A Landau-level droplet of eight bosons at L = 44 with Gaussian repulsion: bounds from smaller clusters

Eight bosons in the plane are restricted to one Landau level, with orbitals of angular momentum 0, 1, 2, … and total angular momentum L = 44, which leaves 15,765 states. A pair of relative angular momentum m (even) has the energy V_m = (1/2)^m, as for a Gaussian potential in the lowest level. Bound the least interaction energy E.

Bounds are rounded outwards (lower ones down, upper ones up), the certificate's constant down, and the first term of each S(x) up. Gaps come from the printed numbers.

The energy is Σ V_m n_m, where n_m ≥ 0 is the mean number of pairs with that m, so conditions on the n_m bound it from below. The m of the 28 pairs sum to 8/2 times the part of L that isn't in the centre of mass, so Σ m n_m ≤ 8·44/2 = 176, a mean m ≤ 44/7. The optimum, on the convex hull of V_m, is n₆ = 24 and n₈ = 4, with V₆ = 1/64 and V₈ = 1/256, so E ≥ 24·(1/64) + 4·(1/256) → 0.39.

The guiding-centre structure factor at wave number √x is a mean square. Averaged over directions, that says S(x) = 4 exp(x/2) + Σ n_m L_m(x) ≥ 0, with Laguerre's L_m. With the first term rounded up, that optimum has S(0.5) ≈ 5.14 + 24·(−0.5041) + 4·(−0.4984) ≈ −9.0. Imposing it at 19 points up to x = 5 gives 2.53, at n₂ ≈ 7.67, n₄ ≈ 9.86, n₁₀ ≈ 2.20 and n₁₂ ≈ 8.27 (rounded afterwards). The rounded certificate is V_m ≥ 0.3558 − 0.029 m + 0.358 L_m(0.6) + 0.0465 L_m(1.5) for m = 0, 2, …, 44, so E ≥ 28·0.3558 − 0.029·176 − 0.358·5.4 − 0.0465·8.47 ≥ 2.53.

Clusters give another bound. Let e_k(M) be the least energy of k particles with angular momentum M. Any k of the eight have the same energy per pair as the whole, and a mean internal M ≤ 44(k − 1)/7, so the lower convex hull of e_k over all M ≤ 44 bounds that energy. Only M near the mean are listed, but the hull also takes in the others, bounded by diagonalization or by the hull for k − 1.
k = 3, mean M ≤ 88/7: for M = 8 to 17, e₃ ≥ 0.4545, 0.2174, 0.2174, 0.2174, 0.0867, 0.0867, 0.0867, 0.0359, 0.0359, 0.0359. The hull rests on M = 12 and 15, so E ≥ (28/3)·[(17/21)·0.0867 + (4/21)·0.0359] ≥ 0.71.
k = 4, mean M ≤ 132/7: for M = 14 to 23, e₄ ≥ 0.7543, 0.6461, 0.4483, 0.4483, 0.425, 0.425, 0.244, 0.244, 0.2426, 0.2426. The hull rests on M = 16 and 20, so E ≥ (28/6)·[(2/7)·0.4483 + (5/7)·0.244] ≥ 1.41.

From above, the best single configuration, in the orbitals 0² 6⁵ 14¹ (exponents are occupations), has n₀, n₂, …, n₁₄ ≈ 3.94, 6.88, 6.48, 2.02, 2.09, 2.13, 2.61, 0.0009 and, from all its unrounded n_m, E ≤ 6.11. Diagonalization gives 1.31, 7.45, 5.46, 3.40, 2.88, 2.63, 1.89, 1.42 and E ≤ 3.58.
bound | largest matrix | E ≥ | gap/3.58 | time
pairs | 1 | 0.39 | 89% | –
pairs and S(x) | 1 | 2.53 | 29% | 10 ms
k = 3 | 33 | 0.71 | 80% | 10 ms
k = 4 | 185 | 1.41 | 61% | 30 ms

For L = 41 to 46, the best of these methods, rerun at each L, put E in [2.89, 4.11], [2.77, 3.66], [2.65, 3.66], [2.53, 3.58], [2.42, 3.53], [2.33, 3.43].